A Delsarte–Yudin test of the axes through a cyclic code of length 42 and dimension 13 over GF(2) as a ground state of 1/(r² + 2) on ℝP⁴¹

N = 4096 undirected axes in ℝ⁴² act as classical particles. Two at an angle θ have the distance r = sin θ. The energy E sums 1/(r² + 2) over all 8386560 pairs, and E₀ is its minimum. The candidate is the axes through the sequences of length 42 over GF(2) that obey the linear recurrence with characteristic polynomial z¹³ + z¹² + z⁸ + z⁵ + z³ + 1, with each symbol replaced by ±1 and the whole vector normalized.

Bounds are rounded outwards (lower ones down, upper ones up). Unlike other decimals, differences from a bound (also as percentages) use its printed value, and shares of the slack are rounded so that they add up.

Words that differ in w places have the inner product 1 − (1/21)w. The code is linear, and listing it gives each word's partners as 21 at w = 10, 14 at w = 12, 126 at w = 14, 714 at w = 16, 1456 at w = 18, 1764 at w = 20, 1764 at w = 22, 1456 at w = 24, 714 at w = 26, 126 at w = 28, 14 at w = 30, 21 at w = 32, 1 at w = 42. Opposite points share an axis, so the counts at ± each inner product are added and halved.

With t = cos²θ, a pair has f(t) = 1/(3 − t). The zonal polynomials of ℝP⁴¹ are P₁ = (42t − 1)/41, P₂ = (2024t² − 264t + 3)/1763, P₃ = (7360t³ − 2208t² + 138t − 1)/5289, … Decimals are calculated from unrounded values, and then rounded.
t | partners n | f | P₁ | P₂ | P₃
1/441 | 1764 | 441/1322 | −19/861 | 0.0013680 | −0.00013204
1/49 | 1456 | 49/146 | −1/287 | −3709/4232963 | 0.00018137
25/441 | 714 | 441/1298 | 29/861 | −0.0030978 | 0.00020196
1/9 | 126 | 9/26 | 11/123 | −109/142803 | −2063/3855681
9/49 | 14 | 49/138 | 47/287 | 54723/4232963 | −0.00085773
121/441 | 21 | 441/1202 | 221/861 | 0.047043 | 0.0042856
So E/N = ½ Σ n f = 687.98867. The candidate's structure factors S_k = 1 + Σ n P_k are S₁ = 0, S₂ = 0.99821, S₃ = 1.1859, so it's a 1-design. Any configuration's S_k are sums of squares, and for h = Σ c_k P_k,
2E/N = 4096c₀ − h(1) + Σ n (f − h) + Σ_(k≥1) c_k S_k.
A bound needs h ≤ f and c₁, c₂, … ≥ 0.

In an ideal 2-design, the 4095 partners would have Σt = 2027/21, Σt² = 435/77. Radau quadrature puts them at 0 and the root of 22297t − 1305, that is at 0, 0.0585, with weights 2445.81, 1649.19. Let h touch f nearby. The divided differences of f at 0, 1/15, 1/15 are
order 0: 1/3, 15/44, 15/44
order 1: 5/44, 225/1936
order 2: 75/1936
Newton's products expand as
t = 1/42 + (41/42) P₁
t(t − 1/15) = 1/27720 + (451/7245) P₁ + (1763/2024) P₂
So h = 0.33604036 + (9635/85008) P₁ + 0.03374409 P₂. The slack f − h = (75/1936)t(t − 1/15)²/(3 − t) is nonnegative on [0, 1). Hence E₀/N ≥ (4096c₀ − h(1))/2 ≈ (4096 × 0.33604036 − 1403/2904)/2, and
687.9690 ≤ E₀/N ≤ 687.9887.

These bounds differ by 0.0197, which is 35% of the 0.0558 saved over random positions. Of the slack, 0.6% comes from t = 1/441, 2.1% from t = 1/49, 0.1% from t = 25/441, 1.0% from t = 1/9, 1.2% from t = 9/49, 9.0% from t = 121/441 and 86.0% from S₂.

Lower degrees give 687.904 (degree 1, contacts at 0.024).